Ground-state conditions that use the Hamiltonian: 8 electrons in 6 orbitals of carbodiimide with its C–N3 bond stretched to 1.70 Å

Carbodiimide (CH₂N₂, SMILES N=C=N, with its heavy atoms numbered from the left), with its C–N3 bond stretched from 1.20 to 1.70 Å. Bond lengths in Å: N3–H5 1.00. We keep 8 electrons in 6 localized RHF/cc-pVDZ orbitals, and freeze the other 14. Filled in the mean field: 1 = σ(N3–H5), 2 = sp(N3), 3 = σ(C–N3), 4 = p(N3). Empty: 5 = σ*(C–N3), 6 = σ*(N3–H5).

H = Σ h_pq E_pq + ½ Σ (pq|rs)(E_pq E_rs − δ_qr E_ps), where E_pq = a_p†a_q + b_p†b_q, and a and b annihilate up and down electrons. Our bounds are for this finite model, defined by these rounded integrals, with h_pq = h_qp, (pq|rs) = (qp|rs) = (rs|pq) and all others zero. Repulsion integrals under 15 were replaced by their mean field. All energies are in millihartree.
h11 = −4299, h22 = −4207, h33 = −3714, h44 = −3839, h55 = −3822, h66 = −3112, h12 = −286, h13 = −89, h15 = 26, h16 = −670, h23 = −259, h25 = 92, h26 = 20, h34 = 8, h35 = 589, h36 = −23, h56 = 42
(11|11) = 773, (11|22) = 488, (11|33) = 374, (11|44) = 525, (11|55) = 527, (11|66) = 676, (22|22) = 745, (22|33) = 418, (22|44) = 570, (22|55) = 585, (22|66) = 472, (33|33) = 628, (33|44) = 428, (33|55) = 556, (33|66) = 344, (44|44) = 574, (44|55) = 550, (44|66) = 479, (55|55) = 674, (55|66) = 486, (66|66) = 659
(12|12) = 18, (14|14) = 45, (15|15) = 39, (16|16) = 164, (23|23) = 25, (24|24) = 80, (25|25) = 68, (26|26) = 30, (34|34) = 27, (35|35) = 142, (45|45) = 29, (46|46) = 22, (56|56) = 27
(11|12) = 37, (11|16) = 59, (11|25) = 24, (11|26) = 46, (11|35) = −123, (11|36) = 21, (22|15) = 28, (22|16) = 130, (22|23) = 19, (22|26) = −39, (22|35) = −127, (22|36) = −17, (22|56) = 47, (33|13) = 16, (33|15) = −31, (33|16) = 76, (33|23) = 32, (33|25) = −60, (33|26) = −18, (33|35) = 59, (44|12) = 27, (44|16) = 121, (44|23) = 23, (44|25) = −17, (44|35) = −101, (55|12) = 20, (55|15) = −15, (55|16) = 141, (55|23) = 32, (55|25) = −41, (55|35) = −84, (66|12) = 23, (66|25) = 15, (66|26) = 37, (66|35) = −112, (66|36) = 18
(12|16) = 19, (12|25) = 19, (12|26) = 17, (13|15) = −21, (14|24) = 34, (14|46) = 25, (15|25) = 26, (15|56) = 28, (16|35) = −47, (23|25) = −34, (23|26) = −15, (24|34) = 18, (24|45) = −15, (24|46) = 18, (25|26) = 25

We want to raise a lower bound on the energy E of the lowest singlet by using that it is an eigenstate, and not just any state. The variational 2-RDM (two-electron reduced density matrix) lower bound, or bootstrap, is a semidefinite program. Its unknowns are the one- and two-body moments (expectation values), and it minimizes ⟨H⟩ under conditions that the true state meets. The moments that it finds, the minimizer, need not be those of any state. They can be taken real, and averaged over spin rotations. They obey the sum rules ⟨N⟩ = 8, ⟨E_pq N⟩ = 8⟨E_pq⟩ and ⟨S²⟩ = 0, with ⟨b_p†a_q S₊⟩ = 0 since S₊ = Σ a_p†b_p annihilates a singlet. The usual conditions are ⟨O†O⟩ ≥ 0 for every O that removes two electrons (the P condition), adds two (Q) or moves one (G), and each splits into a singlet and a triplet block by the spin of O. We first tried the removal, attachment and spin-flip conditions below on top of P, Q and G, with thresholds just under the exact ones, but together they closed under 1% of the gap. So, to give them more to do, we start with Q alone. At each step we try further conditions, going on to larger ones, up to a limit, if none gains much. We shortlist them by their results, and from that list keep the cheapest that gains at least two thirds as much as the best.

For orbital 1, say, α1 = a1†a1, β1 = b1†b1, α1′ = 1 − α1, n1 = E11, m1 = 2 − n1, S1 is its spin, and z1, s1 and d1 project on zero, single and double occupation. A configuration lists the number of electrons in each orbital. The upper bound comes from a trial state, here the lowest singlet eigenvector, at −18616.505. Its main configurations, with their weights rounded down, are 222200 97.1%, 220220 1.0%, 022202 0.72%, 202220 0.25%, 121211 0.18%, 222020 0.17%. Numbers are computed in floating point unless they are called proved. Proved bounds are rounded outwards. Unproved energies and gains can be off by 1 in their last digit, as we round them so that they add up. Working uses the printed numbers, an expectation value given without working uses the unrounded moments, and a 0 may be a small number rounded.

Erdahl's T1 condition is ⟨O†O + OO†⟩ ≥ 0 for any sum O of products of three annihilators. The three-body terms cancel.
If O takes the state into sectors whose energies are all at least E + Δ, then ⟨O†[H, O]⟩ ≥ Δ⟨O†O⟩. With O a combination of single annihilators (removal) or creators (attachment), this is a matrix condition on the two-body moments, as in the extended Koopmans theorem. For spin flips, O is a combination of the a_p†b_q, and we add the same inequality for O†, which cancels the three-body terms.

We need proved thresholds Δ. The trial state proves E ≤ −18616.505, and P, Q, G and all of T1 prove these bounds on the neighbouring sectors, all rounded outwards.
Removing an electron gives a doublet, at least −18294.825. So removal energies are at least −18294.825 − (−18616.505) ≥ 321.
Adding an electron gives a doublet, at least −18333.574. So attachment energies are at least −18333.574 − (−18616.505) ≥ 282.
Flipping a spin gives a triplet, at least −18482.450. So spin-flip energies are at least −18482.450 − (−18616.505) ≥ 134.

Step 1. Q alone gives −19001.299, which leaves a gap of 384.794. We show a few of the moments, rounded, in units of 10⁻³. We mostly pick ones that differ a lot from the trial state's, or that a test below depends on.
moment | meaning | trial state | minimizer
d5 | σ*(C–N3) doubly occupied | 17 | −899
d6 | σ*(N3–H5) doubly occupied | 8 | −883
n6 | electrons in σ*(N3–H5) | 19 | 94
S5·S6 | spin correlation of σ*(C–N3) and σ*(N3–H5) | −1 | −1354
E52 | an electron from sp(N3) to σ*(C–N3) | −3 | 356
E61 | an electron from σ(N3–H5) to σ*(N3–H5) | −18 | 347
E61n6 | an electron from σ(N3–H5) to σ*(N3–H5), times electrons in σ*(N3–H5) | 2 | 366
Against the trial state, the minimizer changes the terms of H that move no electrons by −195.30. Among the others, it saves most on moving an electron from σ(N3–H5) to σ*(N3–H5) (−122.14), then an electron from sp(N3) to σ*(C–N3) (−37.12).

The largest Δ at which each condition holds in the trial state is 366 for removal, 297 for attachment and 143 for spin flips, and in the minimizer 297, 454 and −32. That leaves out the eigenvectors of the right-hand side's matrix with eigenvalues under 0.0001.

At each step we search separately for broken removal, attachment and spin-flip inequalities, and reserve up to two numbered tests for them in this step, and up to one in each later step, even if other kinds of test promise more. To find the other numbered tests, we scan thousands of simple inequalities at the minimizer, and pick a few that it breaks, favouring short ones with a large estimated gain.

(1) This tests the energy of flipping a spin in σ*(C–N3), with O = a5†b5. We write out the commutator's largest terms, with the moments as plain numbers, and add the others last.
⟨[O†, [H, O]]⟩ = ⟨72 S5·S6 − (224/3) E51E65 + 47 E61E53 + 41 E52n5 − (112/3) E61n5 + 112 E53n6 − 123 E53m1 + …⟩ = 72(−1.3536) − (224/3)(−0.3627) + 47(0.4471) + 41(0.3389) − (112/3)(−0.343) + 112(0.1004) − 123(0.085) + 9.43 ≈ −12.44
⟨O†O + OO†⟩ = ⟨n5 − 2 d5⟩ = 1.8938
With Δ = 134, ⟨[O†, [H, O]]⟩ − Δ⟨O†O + OO†⟩ = −12.44 − 134(1.8938) ≈ −266.21, which is impossible. The trial state gives 3.76.

(2) This tests the energy of removing an electron from p(N3), with O = b4.
⟨O†[H, O]⟩ = ⟨371 − 217 E61 − 535.5 n5 + 530 m2 + 502.5 m1 − 468 n6 + 19 E52 + …⟩ = 371 − 217(0.3473) − 535.5(0.0949) + 530(0.0866) + 502.5(0.0879) − 468(0.094) + 19(0.3563) + (−0.85) ≈ 296.81
⟨O†O⟩ = ⟨1 − ½ m4⟩ = 0.9996
With Δ = 321, ⟨O†[H, O]⟩ − Δ⟨O†O⟩ = 296.81 − 321(0.9996) ≈ −24.06, which is impossible. The trial state gives 44.82. Mixing in 24.06/68.88 ≈ 35% of the trial state would repair it, so alone it can close at most that much of the gap.

(3) This tests the amplitude for moving an electron from σ(N3–H5) to σ*(N3–H5) with the P operators u = a6b6, v = a1b6 and w = b1a6.
⟨u†u⟩ = ⟨α6β6⟩ = ⟨d6⟩ = −883, which is already impossible
⟨v†v⟩ = ⟨α1β6⟩ = ⟨½ n6 − ¼ m1n6 − ⅓ S1·S6⟩ = ½(94) − ¼(153) − ⅓(−2) ≈ 9.4
⟨w†w⟩ = ⟨β1α6⟩ = ⟨½ n6 − ¼ m1n6 − ⅓ S1·S6⟩ = ½(94) − ¼(153) − ⅓(−2) ≈ 9.4
⟨u†v⟩ = ⟨a6†a1β6⟩ = ⟨½ E61n6⟩ = ½(366) = 183
⟨u†w⟩ = ⟨−b6†b1α6⟩ = ⟨−½ E61n6⟩ = −½(366) = −183
⟨v†w⟩ = ⟨−a1†b6†b1a6⟩ = ⟨⅔ S1·S6⟩ = ⅔(−2) ≈ −1.3
For O = 4u − v + w, ⟨O†O⟩ = 16(−883) + 9.4 + 9.4 − 8(183) + 8(−183) − 2(−1.3) ≈ −17035, which is impossible. The trial state gives 121.

T2 is like T1, but for products of a creator followed by two annihilators. Braces limit O to some orbitals. Three sets in braces give the orbitals for each of O's three factors. Doublet or quartet limits O to that spin. We can ask that a few orbitals have a positive reduced density matrix, with only the electron numbers and spins that the other orbitals can complete. Its higher moments are new unknowns, shared with any other condition on those orbitals.
A condition's cost is its number of Lagrange multipliers: one for an equation or inequality, and r(r + 1)/2 for each spin block with r rows, which makes 2034 for P, Q and G. Its least eigenvalue is that of its matrix at the current minimizer, in the moments' units, with a row for each distinct product of operators. Its gain is the rise in the bound when we add it and solve again. A density matrix has a row for each allowed state. Higher moments are chosen to make the least eigenvalue as large as possible, even where kept conditions share them.
To search for good orbitals for a type of condition, we estimate the gains of many choices, solve with up to three of the most promising, and list the best. Other candidates may just take the orbitals of a numbered test. In all we solve with 15 conditions, and list 12.
condition | cost | least eigenvalue | gain
(2) alone | 1 | – | 3.915
(1) alone | 1 | – | 164.178
density matrix of {1,6} | 15 | −239 | 273.907
attachment energies ≥ 282 | 21 | – | 0.000
removal energies ≥ 321 | 21 | – | 4.016
quartet T1 on {1,2,3,4,5} | 55 | 0.32 | 0.000
triplet P | 120 | 0.01 | 0.000
T2 on {6}†{1,2,5,6}{1,2,5,6} | 157 | −1894 | 328.567
singlet P | 231 | −984 | 334.858
spin-flip energies ≥ 134 | 666 | – | 241.359
triplet G | 666 | −991 | 341.292
singlet G | 666 | −1981 | 377.620
We keep the density matrix of {1,6}, and the gap falls to 110.887.

Step 2.
moment | meaning | trial state | minimizer
m3 | holes in σ(C–N3) | 25 | 69
n5 | electrons in σ*(C–N3) | 37 | 96
n6 | electrons in σ*(N3–H5) | 19 | 66
E65² | a pair from σ*(C–N3) to σ*(N3–H5) | 5 | −1902
E61E53 | electrons from σ(N3–H5) to σ*(N3–H5) and from σ(C–N3) to σ*(C–N3) | 84 | 558
With K = n5 + n6 electrons excited, ⟨K(K − 1)⟩/⟨K⟩ would be 1 for double excitations alone. It is 1.01 in the trial state and 1.94 in the minimizer, whose excitations come in larger bunches.

(4) This tests the energy of adding an electron to σ(N3–H5), σ(C–N3) and σ*(C–N3), with O = a1† + 2 a3† + a5†.
⟨O†[H, O]⟩ = ⟨339 + 1184.5 m3n5 − 1981 m3 − 330 E53² − 98.5 n5E65 − 2662 z3 − 1205 E53n5 + …⟩ = 339 + 1184.5(0.1236) − 1981(0.0692) − 330(−0.3343) − 98.5(0.9185) − 2662(0.0295) − 1205(−0.059) + (−5.62) ≈ 355.11
⟨O†O⟩ = ⟨1 + ½ m1 + 2 m3 − ½ n5 − 2 E31 − E51 − 2 E53⟩ = 1.3836
With Δ = 282, ⟨O†[H, O]⟩ − Δ⟨O†O⟩ = 355.11 − 282(1.3836) ≈ −35.07, which is impossible. The trial state gives 70.17. So alone it can close at most 35.07/105.24 ≈ 33% of the gap.

T2′ extends T2 by letting each of its two squares add its own single annihilators, on any of the same orbitals, to O.
(5) This tests the amplitude for moving two electrons from σ(N3–H5) and σ(C–N3) to σ*(C–N3) and σ*(N3–H5) with the T2′ operators u = a1, v = a3†a5a6 and w = b3†b5a6, writing (u,v) for ⟨u†v + vu†⟩.
⟨uu†⟩ = ⟨α1′⟩ = ⟨½ m1⟩ = ½(51) = 25.5
(v,v) = ⟨α3′α5α6 + α3α5′α6′⟩ = ⟨1 − ½ m3 − ½ n5 − ½ n6 + ¼ m3n5 + ¼ m3n6 + ¼ n5n6 − ⅓ S3·S5 − ⅓ S3·S6 + ⅓ S5·S6⟩ = 1000 − ½(69) − ½(96) − ½(66) + ¼(124) + ¼(90) + ¼(92) − ⅓(0) − ⅓(−9) + ⅓(−1) ≈ 964
(w,w) = ⟨β3′β5α6 + β3β5′α6′⟩ = ⟨1 − ½ m3 − ½ n5 − ½ n6 + ¼ m3n5 + ¼ m3n6 + ¼ n5n6 − ⅓ S3·S5 + ⅓ S3·S6 − ⅓ S5·S6⟩ = 1000 − ½(69) − ½(96) − ½(66) + ¼(124) + ¼(90) + ¼(92) − ⅓(0) + ⅓(−9) − ⅓(−1) ≈ 958
⟨vu†⟩ = ⟨a5†a6†a3a1⟩ = ⟨⅙ E51E63 − ⅙ E61E53⟩ = ⅙(−300) − ⅙(558) = −143
⟨wu†⟩ = ⟨−a6†b5†b3a1⟩ = ⟨−⅙ E51E63 − ⅓ E61E53⟩ = −⅙(−300) − ⅓(558) = −136
(v,w) = ⟨a3†b5†b3a5⟩ = ⟨−⅔ S3·S5⟩ = −⅔(0) = 0
For O = 8u + v + w and R = v + w, ⟨R†R + OO†⟩ = 64(25.5) + 964 + 958 + 16(−143) + 16(−136) + 2(0) = −910, which is impossible. The trial state gives 1854. So alone it can close at most 910/2764 ≈ 33% of the gap.

The stability condition is ⟨[O†, [H, O]]⟩ ≥ 0 for every combination O of the E_pq, which keeps N and S and so can't lower the energy.
We solve with 15 conditions, and list 12.
condition | cost | least eigenvalue | gain
(5) alone | 1 | – | 3.880
(4) alone | 1 | – | 0.276
attachment energies ≥ 282 | 21 | – | 2.152
removal energies ≥ 321 | 21 | – | 0.000
T2 on {5,6}†{2}{5,6} | 46 | −1491 | 41.912
quartet T1 on {1,2,3,4,5} | 55 | 0.52 | 0.000
triplet P | 120 | 0.07 | 0.000
singlet P | 231 | −932 | 63.532
spin-flip energies ≥ 134 | 666 | – | 37.818
triplet G | 666 | −952 | 67.385
stability condition | 666 | – | 12.676
singlet G | 666 | −1532 | 104.950
The last addition has raised the gain of attachment energies ≥ 282 from 0.000 to 2.152. We keep singlet G, and the gap falls to 5.937.

Step 3. The unit is now 10⁻⁴.
moment | meaning | trial state | minimizer
z3 | σ(C–N3) empty | 108 | 132
n5n6 | electrons in σ*(C–N3) times electrons in σ*(N3–H5) | 35 | 370
S3·S5 | spin correlation of σ(C–N3) and σ*(C–N3) | −20 | −45
S5·S6 | spin correlation of σ*(C–N3) and σ*(N3–H5) | −5 | −60
E61² | a pair from σ(N3–H5) to σ*(N3–H5) | −1709 | −1928
⟨K(K − 1)⟩/⟨K⟩ is 1.79, against 1.01 in the trial state.

(6) The spin of σ(C–N3) can't pair fully with sp(N3) and σ*(C–N3) at once. They have spin j ≤ 1, and its product with a spin ½ is at least −(j + 1)/2. So S3·(S2 + S5) ≥ −s3.
⟨s3 + S2·S3 + S3·S5⟩ = −5 + (−8) + (−45) = −58, which is impossible. The trial state gives 10.

We solve with 13 conditions, and list 9.
condition | cost | least eigenvalue | gain
attachment energies ≥ 282 | 21 | – | 0.000
removal energies ≥ 321 | 21 | – | 0.000
quartet T1 on {1,2,3,4,5} | 55 | 28 | 0.000
density matrix of {2,3,5} | 91 | −5.6 | 0.912
T2 on {2,3,5}†{6}{1,5} | 99 | −52 | 1.226
triplet P | 120 | 5.4 | 0.000
singlet P | 231 | −158 | 1.794
spin-flip energies ≥ 134 | 666 | – | 0.000
triplet G | 666 | −66 | 2.583
The last addition has cut the gain of spin-flip energies ≥ 134 from 37.818 to 0.000. We keep singlet P, and the gap falls to 4.143.

Step 4.
moment | meaning | trial state | minimizer
z4 | p(N3) empty | 21 | 28
m1n5 | holes in σ(N3–H5) times electrons in σ*(C–N3) | 44 | 256
m2n5 | holes in sp(N3) times electrons in σ*(C–N3) | 137 | 256
n5n6 | electrons in σ*(C–N3) times electrons in σ*(N3–H5) | 35 | 270
E51E52 | electrons from σ(N3–H5) to σ*(C–N3) and from sp(N3) to σ*(C–N3) | −195 | −685
Against the trial state, the minimizer changes the terms of H that move no electrons by +5.67. Among the others, it saves most on moving two electrons from σ(N3–H5) and sp(N3) to σ*(C–N3) (−2.54), then a pair from σ(N3–H5) to σ*(N3–H5) (−1.98), then two electrons from sp(N3) to σ*(C–N3) and σ*(N3–H5) (−1.70).
⟨K(K − 1)⟩/⟨K⟩ is 1.73, against 1.01 in the trial state.

(7) W = S4·S6 − S4·S5 vanishes unless p(N3) has an unpaired electron. If only orbital 6 has one too, W ≥ −¾, and if only 5 has, W ≥ −¼. If both have, W is 0 in the quartet and ±½√3 in the doublets. So, rounding down, W ≥ −⅞ s4.
⟨⅞ s4 + S4·S6 − S4·S5⟩ = ⅞(−5) + (−1) − 2 ≈ −7.4, which is impossible. The trial state gives 0.1.

(8) An odd number of electrons in sp(N3) and σ*(C–N3) leaves a net spin. With Y = m2 − n5 + 1 and T = S2 + 2 S3 − 2 S4 + S5, Y + 2Tz is odd, so its square is at least 1, and averaging over rotations gives 3Y² + 4T² ≥ 3.
⟨Y²⟩ = ⟨1 + 3 m2 − n5 + 2 z2 + 2 d5 − 2 m2n5⟩ = 10000 + 3(136) − 435 + 2(53) + 2(194) − 2(256) = 9955
⟨T²⟩ = ⟨¾ s2 + 3 s3 + 3 s4 + ¾ s5 + 4 S2·S3 − 4 S2·S4 + 2 S2·S5 − 8 S3·S4 + 4 S3·S5 − 4 S4·S5⟩ = ¾(30) + 3(25) + 3(−5) + ¾(47) + 4(−6) − 4(0) + 2(−7) − 8(0) + 4(−25) − 4(2) = −28.25
⟨3Y² + 4T² − 3⟩ = 3(9955) + 4(−28.25) − 30000 = −248, which is impossible. The trial state gives 160. So alone it can close at most 248/408 ≈ 61% of the gap.

We solve with 14 conditions, and list 10.
condition | cost | least eigenvalue | gain
(7) alone | 1 | – | 0.039
(8) alone | 1 | – | 0.064
removal energies ≥ 321 | 21 | – | 0.000
attachment energies ≥ 282 | 21 | – | 0.000
T2 on {1,2}†{6}{1,2} | 46 | −15 | 0.320
quartet T1 on {1,2,3,4,5} | 55 | 23 | 0.000
density matrix of {4,5,6} | 91 | −1.0 | 0.136
triplet P | 120 | 4.3 | 0.000
triplet G | 666 | −62 | 1.467
spin-flip energies ≥ 134 | 666 | – | 0.000
We keep triplet G, and the gap falls to 2.676.

Step 5.
moment | meaning | trial state | minimizer
m1n5 | holes in σ(N3–H5) times electrons in σ*(C–N3) | 44 | 178
m1n6 | holes in σ(N3–H5) times electrons in σ*(N3–H5) | 324 | 374
n5n6 | electrons in σ*(C–N3) times electrons in σ*(N3–H5) | 35 | 186
E41² | a pair from σ(N3–H5) to p(N3) | 40 | 68
E61² | a pair from σ(N3–H5) to σ*(N3–H5) | −1709 | −1783
⟨K(K − 1)⟩/⟨K⟩ is 1.48, against 1.01 in the trial state.

(9) This tests the amplitude for moving a pair from σ(N3–H5) to p(N3) with the T2 operators u = E41a6, v = E46a1, w = E14a6 and x = E16a4.
(u,u) = ⟨m1 − ½ m1m4 − ½ m1n6 + ½ m4n6 − 2 S1·S4⟩ = 14
(v,v) = ⟨m1 − ½ m1m4 − ½ m1n6 + ½ m4n6 − 2 S4·S6⟩ = 14
(w,w) = ⟨m4 − ½ m1m4 + ½ m1n6 − ½ m4n6 − 2 S1·S4⟩ = 211
(x,x) = ⟨m4 − ½ m1m4 + ½ m1n6 − ½ m4n6 − 2 S1·S6⟩ = 234
(u,v) = ⟨−½ m1 + ¼ m1m4 + ¼ m1n6 − ¼ m4n6 + S1·S4 − S1·S6 + S4·S6⟩ = 4
(u,w) = ⟨E41²⟩ = 68
(u,x) = ⟨−½ E41²⟩ = −34
(v,w) = ⟨−½ E41²⟩ = −34
(v,x) = ⟨−½ E41²⟩ = −34
(w,x) = ⟨−½ m4 + ¼ m1m4 − ¼ m1n6 + ¼ m4n6 + S1·S4 + S1·S6 − S4·S6⟩ = −117
For O = 4u − 4v − 2w − x, (O,O) = 16(14) + 16(14) + 4(211) + 234 − 32(4) − 16(68) − 8(−34) + 16(−34) + 8(−34) + 4(−117) = −702, which is impossible. The trial state gives 283.

We solve with 22 conditions, and list 12.
condition | cost | least eigenvalue | gain
attachment energies ≥ 282 | 21 | – | 0.000
removal energies ≥ 321 | 21 | – | 0.000
T2 on {1,2}†{6}{1,2} | 46 | −8.4 | 0.208
quartet T1 on {1,2,3,4,5} | 55 | 22 | 0.000
density matrix of {1,5,6} | 91 | −3.2 | 0.890
triplet P | 120 | 4.4 | 0.000
(9) for every choice of orbitals | 120 | – | 0.146
T2 on {1,3,6}†{1}{1,5,6} | 141 | −14 | 0.304
quartet T1 | 210 | 0.03 | 0.000
T1 on {1,2,5,6} | 220 | −12 | 0.388
T2′ on {1,3,5,6}†{1}{5,6} | 336 | −17 | 0.566
spin-flip energies ≥ 134 | 666 | – | 0.000
We keep the density matrix of {1,5,6}, and the gap falls to 1.786.

How much does the threshold matter? The least spin-flip energy, from the sectors' lowest eigenvalues, is 137.0. We impose the spin-flip condition with several thresholds, valid or not.
Δ | bound at the start | with our other additions
−66 | −19001.292 | −18618.291
134 | −18759.940 | −18618.291
147 | −18753.952 | −18618.165
192 | −18736.729 | over 100 above the trial state
242 | over 100 above the trial state | over 100 above the trial state
From Δ = 192 on, a result lies above the trial state's −18616.505. So a threshold that is only guessed can give a false bound.

Our five additions cost 1669. Leaving out each addition in turn would lose 0.000, 20.683, 0.349, 0.550 and 0.890. So the density matrix of {1,6} could now be dropped. For comparison, P, Q and G leave 2.679 alone, or 0.024 with all of T2′.

For the conditions that we kept, the Lagrange multipliers write H as a constant plus terms with nonnegative expectation values (a sum-of-squares certificate, too long to print). Rounding them and the trial state, checking in exact arithmetic and rounding the result outwards proves −18618.292 ≤ E ≤ −18616.505.
Evaluating the certificate in the trial state shows where the remaining gap is, rounded so as to add up: 0.481 in Q, 0.502 in singlet G, 0.068 in singlet P, 0.250 in triplet G and 0.485 in the density matrix of {1,5,6}. The other condition has under 0.001.